A rational local energy for a quartic-plus-sextic potential on the line

(a) A particle on the line has H = −d²/dx² + V with V = 4x⁶ + 4x⁴ (ħ²/2m = 1). E₀ is its lowest energy. Bound E₀ by Barta's inequality, with a polynomial factor in the positive function, and by a trial state.
(b) E₀ is its lowest energy among odd states. The rest is as in (a).

Bounds are rounded outwards (lower ones down, upper ones up). Gaps and percentages come from the rounded numbers as printed.

(a) The ground state has no node, so work among even states. By symmetry all formulas are written for x > 0.

If ψ > 0 and U = Hψ/ψ, the energy of any gψ is ∫ψ²(g′² + Ug²), so E₀ ≥ inf U.

Take ψ = φ = e^(−x²). Then
  ψ′/φ = −2x
  ψ″/φ = 4x² − 2
  U = 4x⁶ + 4x⁴ − 4x² + 2
  U − 5/4 = 4x⁶ + 4x⁴ − 4x² + 3/4 = (x² − 1/3)²(4x² + 20/3) + 1/108 ≥ 0
so E₀ ≥ 5/4 = 1.25.

Take ψ = (1 + x²)φ with φ = e^(−19x²/10). Then
  ψ′/φ = −19x³/5 − 9x/5
  ψ″/φ = 361x⁴/25 − 114x²/25 − 9/5
  U = (4x⁸ + 8x⁶ − 261x⁴/25 + 114x²/25 + 9/5)/(1 + x²)
  (x² + 1)(U − 9/5) = 4x⁸ + 8x⁶ − 261x⁴/25 + 69x²/25 = 4x⁴(x² − 1/2)² + 12x²(x² − 143/300)² + 251x²/7500 ≥ 0
so E₀ ≥ 9/5 = 1.8.

Take ψ = (1 + 5x²/3 + 17x⁴/15)φ with φ = e^(−53x²/20). Then
  ψ′/φ = −901x⁵/150 − 43x³/10 − 59x/30
  ψ″/φ = 47753x⁶/1500 − 2173x⁴/300 − 743x²/300 − 59/30
  U = (68x¹⁰/15 + 56x⁸/5 − 31753x⁶/1500 + 3373x⁴/300 + 743x²/300 + 59/30)/(1 + 5x²/3 + 17x⁴/15)
  (17x⁴ + 25x² + 15)(U − 29/15) = 68x¹⁰ + 168x⁸ − 31753x⁶/100 + 8147x⁴/60 − 671x²/60 + 1/2 = (x² − 5/8)²[(x² − 1/12)²(68x² + 4608/25) + 6001x⁴/75 + 8659x²/3600] + 2093x⁴/2400 + 3971x²/3072 ≥ 0
so E₀ ≥ 29/15 > 1.933.

Upper bound. The mean energy of any trial state is at least E₀. The state ψ = e^(−ax²/2) has ⟨xⁿ⁺²⟩/⟨xⁿ⟩ = (n + 1)/(2a), and kinetic energy a/2. So ⟨H⟩ = a/2 + 15/(2a³) + 3/a², which has a minimum near a = 3.00, and a = 3 gives E₀ ≤ 3/2 + 5/18 + 1/3 = 19/9 < 2.112.

A more flexible state does better. Take ψ = (1 + 5x²/4)φ with φ = e^(−9x²/4), so that ψ′/φ = −45x³/8 − 2x. Averaging over the normalized φ², ⟨xⁿ⁺²⟩/⟨xⁿ⟩ = (n + 1)/9, so ⟨x²⟩ = 1/9, ⟨x⁴⟩ = 1/27, ⟨x⁶⟩ = 5/243, ⟨x⁸⟩ = 35/2187 and ⟨x¹⁰⟩ = 35/2187. Then
  norm = ⟨25x⁴/16 + 5x²/2 + 1⟩ = 25/432 + 5/18 + 1 = 577/432
  kinetic = ⟨2025x⁶/64 + 45x⁴/2 + 4x²⟩ = 125/192 + 5/6 + 4/9 = 1111/576
  potential = ⟨25x¹⁰/4 + 65x⁸/4 + 14x⁶ + 4x⁴⟩ = 875/8748 + 2275/8748 + 70/243 + 4/27 = 43/54
and E₀ ≤ (1111/576 + 43/54)/(577/432) = 4709/2308 < 2.041.

So 1.933 ≤ E₀ ≤ 2.041, a gap of 5.3% of the zero-point energy. Numerically (uncertified) E₀ ≈ 2.0269. On the same scale the lower bounds 1.250, 1.800 and 1.933 miss it by 38%, 11% and 4.6%, and the upper bounds 2.112 and 2.041 by 4.2% and 0.70%.

(b) Writing ψ = xf(|x|) makes f a radial function in 3 dimensions, with ∇²f = f″ + 2f′/x and weight x². Below, x stands for |x|.

If f > 0 and U = Hf/f, the energy of any gf is ∫f²(g′² + Ug²) with the same weight, so E₀ ≥ inf U.

Take f = φ = e^(−3x²/2). Then
  f′/φ = −3x
  ∇²f/φ = 9x² − 9
  U = 4x⁶ + 4x⁴ − 9x² + 9
  U − 47/8 = 4x⁶ + 4x⁴ − 9x² + 25/8 = 4x²(x² − 1/2)² + 8(x² − 5/8)² ≥ 0
so E₀ ≥ 47/8 = 5.875.

Take f = (1 + x²)φ with φ = e^(−13x²/6). Then
  f′/φ = −13x³/3 − 7x/3
  ∇²f/φ = 169x⁴/9 − 104x²/9 − 7
  U = (4x⁸ + 8x⁶ − 133x⁴/9 + 104x²/9 + 7)/(1 + x²)
  (x² + 1)(U − 181/27) = 4x⁸ + 8x⁶ − 133x⁴/9 + 131x²/27 + 8/27 = (x² − 2/3)²(4x⁴ + 155x²/12 + 2/3) + 5x⁶/12 ≥ 0
so E₀ ≥ 181/27 > 6.703.

Take f = (1 + 8x²/5 + 13x⁴/10)φ with φ = e^(−29x²/10). Then
  f′/φ = −377x⁵/50 − 102x³/25 − 13x/5
  ∇²f/φ = 10933x⁶/250 − 7279x⁴/250 − 133x²/25 − 39/5
  U = (26x¹⁰/5 + 58x⁸/5 − 8333x⁶/250 + 8279x⁴/250 + 133x²/25 + 39/5)/(1 + 8x²/5 + 13x⁴/10)
  (13x⁴ + 16x² + 10)(U − 289/40) = 52x¹⁰ + 116x⁸ − 8333x⁶/25 + 47447x⁴/200 − 312x²/5 + 23/4 = (x² − 7/10)²[(x² − 1/5)²(52x² + 728/5) + 64(x² − 3/10)² + 2x²/25 + 923/6125] + 35099x⁴/49000 + 2833x²/8750 ≥ 0
so E₀ ≥ 289/40 = 7.225.

Upper bound. The state f = e^(−ax²/2) has ⟨xⁿ⁺²⟩/⟨xⁿ⟩ = (n + 3)/(2a), and kinetic energy 3a/2. So ⟨H⟩ = 3a/2 + 105/(2a³) + 15/a², which has a minimum near a = 3.65, and a = 4 gives E₀ ≤ 6 + 105/128 + 15/16 = 993/128 < 7.758.

A more flexible state does better. Take f = (1 + 7x²/4)φ with φ = e^(−21x²/8), so that f′/φ = −147x³/16 − 7x/4. Averaging over the normalized φ², ⟨xⁿ⁺²⟩/⟨xⁿ⟩ = 2(n + 3)/21, so ⟨x²⟩ = 2/7, ⟨x⁴⟩ = 20/147, ⟨x⁶⟩ = 40/441, ⟨x⁸⟩ = 80/1029 and ⟨x¹⁰⟩ = 1760/21609. Then
  norm = ⟨49x⁴/16 + 7x²/2 + 1⟩ = 5/12 + 1 + 1 = 29/12
  kinetic = ⟨21609x⁶/256 + 1029x⁴/32 + 49x²/16⟩ = 245/32 + 35/8 + 7/8 = 413/32
  potential = ⟨49x¹⁰/4 + 105x⁸/4 + 18x⁶ + 4x⁴⟩ = 440/441 + 100/49 + 80/49 + 80/147 = 2300/441
and E₀ ≤ (413/32 + 2300/441)/(29/12) < 7.499.

So 7.225 ≤ E₀ ≤ 7.499, a gap of 3.7% of the height above the bottom of the well. Numerically (uncertified) E₀ ≈ 7.4708. On the same scale the lower bounds 5.875, 6.703 and 7.225 miss it by 21%, 10% and 3.3%, and the upper bounds 7.758 and 7.499 by 3.8% and 0.38%.